Certifying the spin gap of a C₁₀H₁₀ dication with one pentagon in the extended Hubbard model

The neutral parent is C₁₀H₁₀, with the SMILES [CH2]C(=C)C1=C([CH2])C(=C)C=C1. Its 10 carbons, numbered in that order, have one π orbital each, and the 10 bonds are 1–2–3, 4–5–6, 7–8, 9–10, 2–4, 4–10, 5–7 and 7–9. The Hamiltonian is H = −t Σ hᵢⱼ + U Σ nᵢ↑nᵢ↓ + V Σ (nᵢ − 1)(nⱼ − 1), where hᵢⱼ = Σσ (c†ᵢσ cⱼσ + h.c.) hops along a bond. Here t = 1, U = 3 and V = 0.5 on the bonds, so energies are in units of t.

For eight π electrons in this finite lattice model, E(S) is the lowest energy with total spin S. Which spin lies lowest, and by how much?

Bounds are rounded outwards (lower ones down, upper ones up). Gaps and percentages come from the rounded numbers.

The Hückel levels are −2.345, −1.640, −1, −0.853, 0 (twice), 0.537, 1.258, 1.877 and 2.166, so eight free electrons close a shell below a gap of 0.853. The table has the first four of the five possible spins.

S | multiplets | free electrons | E(S) ≤ (Lanczos vector)
0 | 13,860 | −11.68 | −8.519
1 | 20,790 | −10.82 | −8.106
2 | 8,250 | −9.82 | −7.541
3 | 1,155 | −7.65 | −6.311

The trial states suggest Δ = E(1) − E(0) ≈ 0.413, but a positive lower bound on Δ needs a lower bound on E(1) above −8.519. We minimize ⟨H⟩ over moments for which ⟨A†B⟩ is a positive semidefinite matrix, and verify the dual solution in interval arithmetic. The sector enters as ⟨A†Z⟩ = 0 for Z = Σnᵢ − 8 and the total Sᶻ − S and S⁺, which annihilate a multiplet's top state. Moments are averaged over the symmetry (1↔3). Rung 0 draws A and B from 1, cᵢσ, nᵢ, nᵢ↑nᵢ↓, cᵢ↑cᵢ↓ and the spins Sᵢ, and each later rung adds a family, all together with adjoints, spin-rotated images and i ↔ j.

rung | added | moments | seconds | E(0) ≥ | E(1) ≥ | Δ ≥ | Δ ≤
0 | – | 276 and 505 | 0.3 | −11.938 | −11.228 | −2.709 | 3.832
1 | nᵢ↓cᵢ↑ on the 10 atoms | 386 and 725 | 0.6 | −9.863 | −9.599 | −1.080 | 1.757
2 | c†ᵢσ cⱼσ′ and cᵢσ cⱼσ′ on the 10 bonds | 825 and 1899 | 6.7 | −9.166 | −8.854 | −0.335 | 1.060
3 | Sᶻᵢcⱼ↑ + S⁻ᵢcⱼ↓ on the 10 bonds | 1178 and 2605 | 12 | −8.926 | −8.615 | −0.096 | 0.820
4 | nᵢcⱼ↑ on the 10 bonds | 1735 and 3744 | 34 | −8.769 | −8.463 | 0.056 | 0.663

Rung 4 is the first to prove Δ > 0, and the last bracket is 147% as wide as the expected gap. For the other spins, rung 2 without the condition on S⁺ gives E(S) ≥ −8.043 for all S ≥ 2. So the ground state is a singlet, and these bounds put every other spin at least 0.056 higher. The differences of each rung's two lower bounds, 0.264, 0.312, 0.311 and 0.306 from rung 1 on, are only estimates. At rung 2, a rotation-invariant mixture with only ⟨S²⟩ ≥ 2 has 825 moments and gives E(1) ≥ −9.165, a loss of 0.311. Keeping Sᶻ = 1 but dropping the condition on S⁺ gives −8.861, a loss of 0.007.

Some uncertified moments at rung 4, beside the symmetry-averaged trial states', are:

moment | S = 0, optimum | S = 0, trial | S = 1, optimum | S = 1, trial
⟨Sᶻ₁⟩ | 0.000 | 0.000 | 0.205 | 0.341
⟨Sᶻ₂⟩ | 0.000 | 0.000 | 0.007 | −0.0004
⟨Sᶻ₄⟩ | 0.000 | 0.000 | 0.056 | 0.013
⟨Sᶻ₅⟩ | 0.000 | 0.000 | 0.028 | 0.007
⟨Sᶻ₆⟩ | 0.000 | 0.000 | 0.116 | −0.011
⟨Sᶻ₇⟩ | 0.000 | 0.000 | 0.026 | 0.035
⟨Sᶻ₈⟩ | 0.000 | 0.000 | 0.168 | 0.164
⟨Sᶻ₉⟩ | 0.000 | 0.000 | 0.076 | −0.037
⟨h₁₂⟩ | 1.188 | 1.218 | 1.063 | 0.947
⟨h₂₄⟩ | 0.745 | 0.699 | 0.898 | 1.023
⟨h₄₅⟩ | 0.866 | 0.840 | 0.850 | 0.811
⟨h₄,₁₀⟩ | 1.075 | 1.151 | 0.936 | 0.843
⟨h₅₆⟩ | 1.348 | 1.424 | 1.226 | 1.412
⟨h₅₇⟩ | 0.743 | 0.671 | 0.806 | 0.741
⟨h₇₈⟩ | 1.320 | 1.410 | 1.168 | 1.200
⟨h₇₉⟩ | 0.932 | 0.888 | 0.940 | 0.932
electrons per orbital at −1.000 | 1.737 | 1.845 | 1.548 | 1.807
electrons per orbital at −0.853 | 1.693 | 1.816 | 1.305 | 1.037
electrons per orbital at 0.000 | 0.254 | 0.126 | 0.556 | 0.566
electrons per orbital at 0.537 | 0.127 | 0.120 | 0.138 | 0.092

For other values of V the first rungs give these lower bounds on Δ.

V | E(0) ≤ | E(1) ≤ | difference | rung 1 | rung 2
0 | −8.051 | −7.741 | 0.310 | −0.524 | −0.316
0.375 | −8.386 | −8.002 | 0.384 | −0.935 | −0.329
0.75 | −8.825 | −8.343 | 0.482 | −1.377 | −0.338
1.5 | −10.254 | −9.376 | 0.878 | −2.307 | −0.222
3 | −17.383 | −15.935 | 1.448 | −2.956 | 0.467